A spin-1 Coulomb problem with spin–orbit coupling along one axis, in a Zeeman field

In effective atomic units, H = ½p² + 1.5S_yp_z − 0.2S_z − 1/r, with spin-1 matrices S. Enclose E, the lowest level with L_z = m = 1 and odd parity under z → −z combined with 2S_z² − 1, in the 3D continuum.

Bounds, including intermediate ones, are rounded outwards (lower ones down, upper ones up). Gaps and percentages come from the printed numbers.

Without the attraction, H₀ has the lowest band ½p² − √((1.5p_z)² + 0.2²). At its minimum the spin makes an angle with the field whose cosine is 4/45, and the energy is E₀ = −1.5²/2 − 0.2²/4.5 ≈ −1.13389.

Absorbing the coupling into a matrix gauge field costs at most 2.25/2, so the diamagnetic inequality at m = 1 gives E ≥ −0.125 − 1.125 − 0.2 = −1.45. Giving 0.125p² to the attraction puts its lowest level in this sector, n = 2, at −0.125/0.25. Then the band of H₀ − 0.125p² starts at −1.5²/1.5 − 0.75·0.2²/4.5 = −113/75. Together, E ≥ −2.0067. From above, the trial function r e^(−λr) with nℓ, spin = 2p, 0 has ⟨H⟩ = 0.5λ² − 0.5λ, and λ = 0.5 gives E ≤ −0.125.

To prove E ≥ ε, show that H − ε has no negative eigenvalue. For a share t of the kinetic energy, write H − ε = [t(p² + λ²)/2 − 1/r] + W. The bracket is diagonal in the Sturmians, which are Coulomb functions with the common exponent λ and ⟨1/r⟩ = 1. Its entries are tλn − 1, with n = radial nodes + ℓ + 1, so only the first few are negative. If W ≥ 0, then W ≥ WP(PWP)⁻¹PW for any projector P (Aronszajn), and with P on a few Sturmians that leaves a finite matrix. For one function φ, with w = ⟨s, Wφ⟩ on each Sturmian s, the determinant changes sign, so that one negative eigenvalue is lifted, if ⟨φ, Wφ⟩ + Σw²/(tλn − 1) < 0. Sturmians left out of a table have w = 0.

Take t = 0.2, λ = 1.8 and ε = −1.74. Then the band of H₀ − 0.1p² starts at −1.5²/1.6 − 0.8·0.2²/4.5 ≥ −1.41337. That is at least ε + tλ²/2 = −1.416, so W ≥ 0. For the single Sturmian φ with nℓ, spin = 2p, 0, which S_z annihilates,
  Wφ = [2.88/r + 0.12 + 1.5S_yp_z]φ.
The table has each operator's element between s and φ at λ = 1. By scaling, w is their sum with the weights 0.12/1.8 ≈ 0.066667 and 1.5, plus 2.88 for s = φ.
s (nℓ, spin) | overlap | S_yp_z | w | tλn − 1 | w²/(tλn − 1)
2p, 0 | 2 | 0 | 3.013 | −0.28 | −32.42
3p, 0 | −1 | 0 | −0.06667 | 0.08 | 0.05556
3d, +1 | 0 | √2/2 | 1.061 | 0.08 | 14.07
3d, −1 | 0 | −√2/2 | −1.061 | 0.08 | 14.07
The last column and ⟨φ, Wφ⟩ = 3.013 add up to −1.2 < 0. That lifts the bracket's only negative entry, so E ≥ −1.74.

Now P takes all Sturmians with n ≤ N. The upper bound is Rayleigh–Ritz's in the same shells, with its own λ, and both are checked in interval arithmetic.
N | functions | λ | t | lower | upper | gap/binding | seconds, given λ
2 | 1 | 1.9 | 0.19 | −1.74 | −0.1 | 13 | 0.009
3 | 4 | 1.8 | 0.16 | −1.61 | −0.55 | 8.5 | 0.01
4 | 8 | 1.8 | 0.13 | −1.52 | −0.82 | 5.6 | 0.01
6 | 21 | 1.5 | 0.12 | −1.43 | −1.08 | 2.8 | 0.02
8 | 40 | 1.5 | 0.091 | −1.356 | −1.184 | 1.4 | 0.01
11 | 80 | 1.5 | 0.071 | −1.307 | −1.236 | 0.57 | 0.02
15 | 154 | 1.5 | 0.059 | −1.271 | −1.2543 | 0.13 | 0.03
21 | 310 | 1.5 | 0.054 | −1.25980 | −1.25871 | 0.0087 | 0.1
29 | 602 | 1.5 | 0.054 | −1.259078 | −1.259060 | 1.4e-4 | 0.4
With E₀ = −2041/1800, the binding energy obeys 0.125171 ≤ E₀ − E ≤ 0.125190, and relative gaps use its lower end. The earlier lower bounds fall short of the best upper one by 153% (diamagnetic inequality), 597% (shared kinetic energy) and 384% (one-function projection).

Perturbation theory from −1/8 adds −1.125 (ℓ = 2) at second order. Its total, −1.25000, is above the best upper bound by 7.2% of the binding energy.

Keeping only the lowest angular momenta, at N = 21 and the same λ, with t searched afresh:
max ℓ | its weight in ψ at N = 29 (uncertified) | lower | upper
1 | 0.0219 | −1.76 | −0.1
2 | 0.0679 | −1.61 | −0.57
3 | 0.1085 | −1.53 | −0.85
4 | 0.1348 | −1.45 | −1.01
5 | 0.1363 | −1.43 | −1.10

The best Ritz function's moments (uncertified), with the first trial's in brackets, are ⟨1/r⟩ ≈ 0.250 (0.250), ⟨r⟩ ≈ 4.99 (5.00), ⟨S_yp_z⟩ ≈ −1.49 (0) and ⟨S_z⟩ ≈ 0.0907 (0).

Other levels, bounded the same way:
sector | level | lower | upper | level − E ≥ | ≤
m = 0, even parity | 1 | −1.63761 | −1.63760 | −0.37855 | −0.37852
m = 0, odd parity | 1 | −1.63287 | −1.63286 | −0.37381 | −0.37378
m = 1, even parity | 1 | −1.25927 | −1.25903 | −0.00021 | 0.00005

Varying a factor on the coupling:
factor | E₀ | binding at least | at most
0.3 | −0.2000 | 0.10071 | 0.10072
0.7 | −0.5694 | 0.12551 | 0.12552
1 | −2041/1800 | 0.12517 | 0.12519
So the binding energy isn't monotonic in it.